Lower bounds from smaller clusters, for a biexciton with hole masses 5 and 1 and electron masses 3 and 1.5 in a plane

Four point charges move in a continuous plane, with H = Σ pᵢ²/2mᵢ + Σᵢ<ⱼ qᵢqⱼ/rᵢⱼ and ħ = 1. Particles 1 to 4 have charges +1, −1, −1, +1 and masses 5, 3, 1.5, 1. E is the bottom of the spectrum, at zero total momentum. Labels such as 12 name groups of particles. Bound E by splitting H.

Bounds are rounded outwards (lower ones down, upper ones up). Gaps, and percentages of them, come from the printed numbers.

If H is split into pieces, E is at least the sum of their ground energies. An attraction −g/r with kinetic energy νk²/2, where the momentum k is conjugate to the separation, has the ground energy −2g²/ν. An isolated pair has ν = 1/mᵢ + 1/mⱼ:
attracting pairs | g | ν | energy alone
12 | 1 | 8/15 | −3.75
13 | 1 | 13/15 | −30/13
24 | 1 | 4/3 | −1.5
34 | 1 | 5/3 | −1.2

Drop the repulsions (14, 23) and divide each particle's kinetic energy equally among its attractions. Rounded down, the pairs get ν₁₂ = 4/15; ν₁₃ = 13/30; ν₂₄ = 2/3; ν₃₄ = 5/6, so E ≥ −2[1/(4/15) + 1/(13/30) + 1/(2/3) + 1/(5/6)] ≥ −17.516. Better, particle 1 gives all to 12; 2 gives all to 12; 3 gives 0.83 to 13 and 0.17 to 34; 4 gives 0.56 to 24 and 0.44 to 34. Then ν₁₂ = 8/15; ν₁₃ = ν₃₄ = 0.5533; ν₂₄ = 0.56, and E ≥ −2[1/(8/15) + 2 × 1/0.5533 + 1/0.56] ≥ −14.551.

At zero total momentum p₁ can be eliminated, and any combination Σcₙpₙ with cⱼ − cᵢ = 1 (and c₁ = 0) is conjugate to the separation of i and j. A semidefinite program picks
k₁₂ = p₂ + 0.284p₃ + 0.501p₄, ν₁₂ = 0.492
k₁₃ = 0.143p₂ + p₃ + 0.354p₄, ν₁₃ = 0.692
k₂₄ = −0.165p₂ + 0.138p₃ + 0.835p₄, ν₂₄ = 0.857
k₃₄ = 0.06p₂ − 0.354p₃ + 0.646p₄, ν₃₄ = 0.935
To three decimals, Σνk² is 0.533p₂² + 0.865p₃² + 1.198p₄² + 0.399p₂·p₃ + 0.399p₂·p₄ + 0.4p₃·p₄, and twice the kinetic energy is 0.533p₂² + 0.867p₃² + 1.2p₄² + 0.4p₂·p₃ + 0.4p₂·p₄ + 0.4p₃·p₄. Unrounded, the latter minus the former is positive semidefinite. So E ≥ −2[1/0.492 + 1/0.692 + 1/0.857 + 1/0.935] ≥ −11.428.

A triple can also keep part of a repulsion. Each takes a positive part of the kinetic form, which fixes its three ν (rounded here, with their shares of the isolated values; the rest of each is spent in triples that lack that pair). Its energy is at least inf (hφ)/φ for its Hamiltonian h and any φ > 0 (Barta). Here log φ is a polynomial of 255 terms in compactified distances, and Bernstein expansions verify the infimum. With optimized shares:
123: potential −0.57/r₁₂ − 0.79/r₁₃ + 0.83/r₂₃, with ν₁₂ = 0.2945 (55%), ν₁₃ = 0.5482 (63%), ν₂₃ = 0.3226 (32%). Its pair 13 alone would have −2.277, and the triple is above −2.3191.
124: potential −0.43/r₁₂ − 0.8/r₂₄ + 0.72/r₁₄, with ν₁₂ = 0.2351 (44%), ν₂₄ = 0.7296 (55%), ν₁₄ = 0.2988 (25%). Its pair 24 alone would have −1.754, and the triple is above −1.7823.
134: potential −0.21/r₁₃ − 0.62/r₃₄ + 0.28/r₁₄, with ν₁₃ = 0.2576 (30%), ν₃₄ = 0.8570 (51%), ν₁₄ = 0.2074 (17%). Its pair 34 alone would have −0.8971, and the triple is above −0.9166.
234: potential −0.2/r₂₄ − 0.38/r₃₄ + 0.17/r₂₃, with ν₂₄ = 0.3682 (28%), ν₃₄ = 0.5743 (34%), ν₂₃ = 0.0462 (4.6%). Its pair 34 alone would have −0.5029, and the triple is above −0.6446, by a smaller φ of 71 terms.
So E ≥ −2.3191 − 1.7823 − 0.9166 − 0.6446 ≥ −5.663.

From above, 200 correlated Gaussians give E ≤ −5.031, in ball arithmetic. Relative to that energy:
pieces | E ≥ | gap | seconds
pairs, equal shares | −17.516 | 248% | –
pairs, tuned shares | −14.551 | 189% | –
pairs, mixed momenta | −11.428 | 127% | 0.02
triples | −5.663 | 13% | 230
Thus −5.663 ≤ E ≤ −5.031, from the row for triples. Triples close 90% of the gap that pairs leave.

The rest is uncertified. The triples' own trial energies add up to −5.531, so up to about 21% of their gap comes from bounding them, and the rest from the splitting. With the repulsions dropped, the best triples would give about −11.0. In the Gaussian state the repulsion is 1.29 (14) and 1.41 (23), or 42% of the pairs' gap of 6.397. Each triple's mean in that state exceeds its bound. The last column is the loss, relative to |E|, of the best splitting without that triple and its copies.
triple | mean | excess, over all copies | loss without it
123 | −2.1546 | 0.1645 | 25%
124 | −1.5828 | 0.1995 | 17%
134 | −0.7930 | 0.1236 | 5.4%
234 | −0.5012 | 0.1434 | 4.0%

The relaxations' optimal ⟨1/r⟩, beside the Gaussian state's:
pairs | coupling | pairs' optimum | triples' optimum | Gaussians
12 | −1 | 8.13 | 6.1 | 7.01
13 | −1 | 5.78 | 2.9 | 1.89
14 | +1 | dropped | 1.4 | 1.29
23 | +1 | dropped | 1.5 | 1.41
24 | −1 | 4.67 | 2.4 | 1.52
34 | −1 | 4.28 | 2.6 | 2.35